Lattice gas on the two-layer bcc(110) film, with a hard core, V₂ and V₂′

The infinite two-layer bcc(110) film consists of the integer points (x, y, z) with z = 0 or 1 and x + y + z even, with metric R² = x² + 2y² + 2z². Each site has an occupation n = 0 or 1, and H = Σ V nᵢnⱼ, counting each pair once, with couplings labelled by symmetry class. No two particles may form a pair of class 1 or 1′.

class | R² | example | pairs per site
1 | 3 | (0,0,0) to (1,1,0), Δz = 0 | 2
1′ | 3 | (0,0,0) to (1,0,1), Δz = ±1 | 1
2 | 4 | (0,0,0) to (0,1,1), Δz = ±1 | 1
2′ | 4 | (0,0,0) to (2,0,0), Δz = 0 | 1

Bound the least energy per site E₀ at each density θ from 0 to close packing, for (V₂, V₂′) = (−5, 4), (10, 11), (5, −3) and (3, 1).

With spatial averages θ = ⟨n⟩ and P = ⟨nᵢnⱼ⟩, the energy per site is E = V₂P₂ + V₂′P₂′. An inequality that holds in every state of a small cluster can be averaged over all the cluster's symmetry images. That makes it a linear constraint on these moments in any configuration, periodic or not. Below, a, b, c, … are the values on a cluster's sites, in order, and brackets give the classes of their pairs. Coexisting domains of two structures attain the chord between their points (θ, E). Kanamori's method proves a chord to be E₀ by writing E minus the chord as a sum of nonnegative terms.

For (−5, 4), E = −5P₂ + 4P₂′. A search of periodic cells suggests these structures, with moments (θ, P₂, P₂′):
I: the empty lattice; (0, 0, 0); E = 0
II: particles only where x ≡ 0 mod 3 (6-site cell); (1/3, 1/3, 0); E = −5/3
III: particles only where x ≡ 0 mod 2 (4-site cell); (1/2, 1/2, 1/2); E = −1/2

On the pair a (0,0,0), b (0,1,1) [in class 2], L₁ = ⟨b(1−a)⟩ = θ − P₂ ≥ 0.
Chord I–II is exact, as E + 5θ = 5L₁ + 4P₂′ ≥ 0.
On the triangle a (0,0,0), b (2,0,0), c (1,1,0) [ac, bc excluded; ab in class 2′], the integer N = a+b+c has ⟨N⟩ = 3θ and ⟨N²⟩ = 3θ + 2P₂′, so (N−1)(N−2) ≥ 0 gives L₂ = 1 − 3θ + P₂′ ≥ 0.
Chord II–III is exact, as E − (7θ − 4) = 5L₁ + 4L₂ ≥ 0.
On (0,0,0), (2,0,0) [in class 2′], L₃ = ⟨b(1−a)⟩ = θ − P₂′ ≥ 0.
Also 1/2 − θ = (1/2)L₂ + (1/2)L₃, so III is close-packed.

So at chemical potential μ the ground state has θ = 1/3 for −5 < μ < 7. A linear program at fixed θ also bounds E₀, starting from the range that the one-site moment leaves each term alone (Fréchet's inequalities). The table gives its bound at the θ of II and III as larger clusters are admitted, and the worst gap there, relative to |E| = 5/3 of II.

θ | 1/3 | 1/2 | gap
each term alone (Fréchet) | −5/3 | −5/2 | 120%
plus L on ≤ 3 sites | −5/3 | −1/2 | 0

For (10, 11), E = 10P₂ + 11P₂′. The candidates are:
I: θ = 0, E = 0
IV: particles only where x + 2y ≡ 0 mod 4 (8-site cell); (1/4, 0, 0); E = 0
II: θ = 1/3, E = 10/3
III: θ = 1/2, E = 21/2

Chord I–IV is exact, as E = 10P₂ + 11P₂′ ≥ 0.
On the tetrahedron a (0,0,0), b (2,0,0), c (1,1,0), d (1,0,1) [ac, ad, bc, bd excluded; cd in 2; ab in 2′], N = a+b+c+d has ⟨N⟩ = 4θ and ⟨N²⟩ = 4θ + 2P₂ + 2P₂′, so (N−1)(N−2) ≥ 0 gives L₄ = 1 − 4θ + P₂ + P₂′ ≥ 0.
Chord IV–II is exact, as E − (40θ − 10) = 10L₄ + P₂′ ≥ 0.
Chord II–III is exact, as E − (43θ − 11) = L₂ + 10L₄ ≥ 0.
So θ = 1/4 for 0 < μ < 40 and θ = 1/3 for 40 < μ < 43. At θ = 1/2 the linear program's bound, with Fréchet's inequalities always kept, drops from 21/2 to 11/2 without L₄. No other single L matters there.

For (5, −3), E = 5P₂ − 3P₂′. The candidates are:
I: θ = 0, E = 0
V: particles only where 2x + z ≡ 0 mod 4 (4-site cell); (1/4, 0, 1/4); E = −3/4
III: θ = 1/2, E = 1

Chord I–V is exact, as E + 3θ = 3L₃ + 5P₂ ≥ 0.
On the tetrahedron a (0,0,0), b (1,1,0), c (1,0,1), d (0,1,1) [ab, ac, bd, cd excluded; ad, bc in 2], N = a+b+c+d has ⟨N⟩ = 4θ and ⟨N²⟩ = 4θ + 4P₂, so (N−1)(N−2) ≥ 0 gives L₅ = 1 − 4θ + 2P₂ ≥ 0.
Chord V–III is exact, as E − (7θ − 5/2) = 3L₃ + (5/2)L₅ ≥ 0.
So θ = 1/4 for −3 < μ < 7.

For (3, 1), E = 3P₂ + P₂′. The candidates are:
I: θ = 0, E = 0
IV: θ = 1/4, E = 0
III: θ = 1/2, E = 2

Chord I–IV is exact, as E = 3P₂ + P₂′ ≥ 0.
Chord IV–III is exact, as E − (8θ − 2) = L₄ + L₅ ≥ 0.
So θ = 1/4 for 0 < μ < 8.

The searches whose results were kept took under 0.01 s, with candidate clusters and inequalities already listed.